Exactly solvable pieces for the spin-5/2 Heisenberg model on the J₁–J₂ square lattice, J = (1, 1)

Spins 5/2 sit on the infinite J₁–J₂ square lattice. Its 2D cell has one site (A), and A(1,0) is A shifted by (1,0) cells. Each cell's four bonds form two symmetry classes:
class 1, J₁ = 1: A–A(1,0), A–A(0,1) (first neighbours, making a connected net)
class 2, J₂ = 1: A–A(1,1), A–A(1,−1) (second neighbours, making separate nets)
H = Σ J Sᵢ·Sⱼ counts each bond once, with ħ = 1. Bound the ground-state energy per site, e.

Decimal bounds are rounded outwards (lower ones down, upper ones up). Gaps and percentages come from the printed numbers.

Let cₖ be the mean of ⟨S·S⟩ over class k. The classes have 2 and 2 bonds per site, so e = 2c₁ + 2c₂. An operator inequality on a small piece, averaged over its symmetry copies, constrains c₁ and c₂ in any state. Minimizing e under such constraints gives a lower bound. A piece's sites are numbered as listed, and a sum of spins shares its letter with its quantum number.

Single bonds allow −35/4 ≤ c₁, c₂ ≤ 25/4, so e ≥ −35, with the optimum c = (−35/4, −35/4).

Stars.
(a) On the eight-arm star {A, A(1,0), A(−1,0), A(0,1), A(0,−1), A(1,1), A(1,−1), A(−1,1), A(−1,−1)}, K = S₂+…+S₉ and T = S₁+K give S₁·K = (1/2)T(T+1) − (1/2)K(K+1) − 35/8, with minimum −105/2 at (K, T) = (20, 35/2) (next −50 at (19, 33/2), then −95/2 at (18, 31/2)). Its bonds 1–2, 1–3, 1–4, 1–5 (class 1) and 1–6, 1–7, 1–8, 1–9 (class 2) give 4c₁ + 4c₂ ≥ −105/2, which the last optimum's −70 violates.
By (a), e = (1/2)(4c₁ + 4c₂) ≥ −105/4, now at c = (−25/4, −55/8).

Simplices.
(b) On the tetrahedron {A, A(1,0), A(0,−1), A(1,−1)}, T = S₁+S₂+S₃+S₄ gives S₁·S₂ + S₁·S₃ + S₁·S₄ + S₂·S₃ + S₂·S₄ + S₃·S₄ = (1/2)T(T+1) − 35/2, with minimum −35/2 at T = 0 (next −33/2 at 1, then −29/2 at 2). Its bonds 1–2, 1–3, 2–4, 3–4 (class 1) and 1–4, 2–3 (class 2) give 4c₁ + 2c₂ ≥ −35/2, which the last optimum's −155/4 violates.
The new optimum also rests on a piece of an earlier kind.
(c) On the four-arm star {A, A(1,1), A(1,−1), A(−1,1), A(−1,−1)}, K = S₂+S₃+S₄+S₅ and T = S₁+K give S₁·K = (1/2)T(T+1) − (1/2)K(K+1) − 35/8, with minimum −55/2 at (K, T) = (10, 15/2) (next −25 at (9, 13/2), then −45/2 at (8, 11/2)). Its four bonds of class 2 give 4c₂ ≥ −55/2, which the last optimum's −55/2 just meets.
By (c) and (b), e = (1/4)(4c₂) + (1/2)(4c₁ + 2c₂) ≥ −55/8 − 35/4 = −125/8, now at c = (−15/16, −55/8).

Complete multipartite pieces.
(d) On the square pyramid {A, A(1,0), A(−1,0), A(0,1), A(0,−1)}, K = S₂+S₃, L = S₄+S₅ and T = S₁+K+L give S₁·K + S₁·L + K·L = (1/2)T(T+1) − (1/2)L(L+1) − (1/2)K(K+1) − 35/8, with minimum −34 at (K, L, T) = (5, 5, 1/2) (next −65/2 at (5, 5, 3/2)). Its bonds 1–2, 1–3, 1–4, 1–5 (class 1) and 2–4, 2–5, 3–4, 3–5 (class 2) give 4c₁ + 4c₂ ≥ −34, which the last optimum's −125/4 satisfies.
They gain nothing, as c = (−15/16, −55/8) still satisfies all 4 inequalities kept for these pieces. The others aren't listed here.

Pieces with weighted inner bonds.
(e) On the 5-site piece {A, A(−1,−1), A(1,0), A(0,1), A(1,1)}, K = S₃+S₄+S₅, L = S₂+K and T = S₁+L give 7S₁·L + 5(S₃·S₄ + S₃·S₅ + S₄·S₅) = (7/2)T(T+1) − (7/2)L(L+1) + (5/2)K(K+1) − 385/4, with minimum −595/4 at (K, L, T) = (5/2, 5, 5/2) and (7/2, 6, 7/2) (next −575/4 at (3/2, 4, 3/2) and (9/2, 7, 9/2)). Its bonds 1–3, 1–4, 3–5, 4–5 (class 1) and 1–2, 1–5, 3–4 (class 2), counted with their weights, give 24c₁ + 19c₂ ≥ −595/4, which the last optimum's −1225/8 violates.
By (c) and (e), e = (5/48)(4c₂) + (1/12)(24c₁ + 19c₂) ≥ −275/96 − 595/48 = −1465/96, now at c = (−145/192, −55/8).

Trial states give upper bounds.
Put A up, reversing with each step along the second axis. Then 1 of 2 and 2 of 2 bonds are antiparallel, so c = (0, −25/4) and e ≤ −25/2 = −12.5.
On each antiparallel bond, with i up and j down, now apply exp(−2iθ SˣᵢSʸⱼ), and write s = sin θ, u = cos θ. These gates commute, and a partner of spin S shortens a site's mean spin by u^(2S). Summing 2S over a site's partners gives m = 30. With g = uᵐ⁻¹, a gated bond's ⟨S·S⟩ is multiplied by gᵢgⱼ + s(gᵢ + gⱼ), and any other's by u^(2S) for each partner that its ends don't share:
  c₁ = (25/8)u²⁰ − (25/8)u⁵⁸ − (25/4)su²⁹
  c₂ = −(25/4)u⁵⁸ − (25/2)su²⁹
At s = 0.04, c ≈ (−0.1521, −6.4549) and e ≤ −13.2140.

Each row keeps the pieces above it, except in the last column. Gaps run from the exact fractions above to the −13.2140 of the gated state, relative to its magnitude.
pieces added | inequalities kept for these pieces (the strongest for each left side) | e ≥ | gap | e ≥ from these and single bonds
single bonds | 4 | −35.0000 | 165% | −35.0000
stars | 7 | −26.2500 | 99% | −26.2500
simplices | 1 | −15.6250 | 18% | −17.5000
complete multipartite pieces | 4 | −15.6250 | 18% | −17.0000
pieces with weighted inner bonds | 258 | −15.2605 | 15% | −15.3572
The last column also rests on:
  16c₁ + 36c₂ ≥ −265, from weights 5 (6–8, 6–9, 7–8, 7–9) and 4 (1–2, 1–3, 1–4, 1–5, 1–6, 1–7, 1–8, 1–9) on the 9-site piece {A, A(1,1), A(1,−1), A(−1,1), A(−1,−1), A(1,0), A(−1,0), A(0,1), A(0,−1)}
  for simplices, e = c₂ + (1/2)(4c₁ + 2c₂) ≥ −35/4 − 35/4 = −35/2
  for complete multipartite pieces, e = (1/2)(4c₁ + 4c₂) ≥ −17
  for pieces with weighted inner bonds, e = (1/14)(24c₁ + 19c₂) + (1/56)(16c₁ + 36c₂) ≥ −85/8 − 265/56 = −215/14
Of the inequalities kept in all rows together, 264 aren't printed above, as no bound in the table needs them.

So −15.2605 ≤ e ≤ −13.2140. The gated state leaves slack 1.6804 in (c) and 22.4565 in (e). Multiplied by 5/48 and 1/12, that is 9% and 91% of the gap of 2.0465. With e ≤ −13.2140, single bonds and the lettered inequalities force −2.143 ≤ c₁ ≤ 0.268; −6.875 ≤ c₂ ≤ −4.464.

Varying J₂ alone also uses:
  8c₁ + 2c₂ ≥ −85/2, from weights 2 (1–2, 1–3, 1–4, 1–5) and 1 (2–3, 4–5) on the bow tie {A, A(1,0), A(0,−1), A(−1,0), A(0,1)}
  31c₁ + 16c₂ ≥ −545/4, from weights 5 (1–2, 3–4, 5–6) and 4 (1–3, 1–4, 1–5, 1–6, 2–3, 2–4, 2–5, 2–6) on the 6-site piece {A, A(1,0), A(0,1), A(1,1), A(0,−1), A(1,−1)}
The bound is then a broken line:
J₂ | optimal c | e ≥
0 to 1/4 | (−55/8, 25/4) | −55/4 + (25/2)J₂
1/4 to 1/2 | (−25/4, 15/4) | −25/2 + (15/2)J₂
1/2 to 16/31 | (−15/4, −5/4) | −15/2 − (5/2)J₂
16/31 to 19/24 | (−167/164, −1073/164) | −167/82 − (1073/82)J₂
19/24 to 2 | (−145/192, −55/8) | −145/96 − (55/4)J₂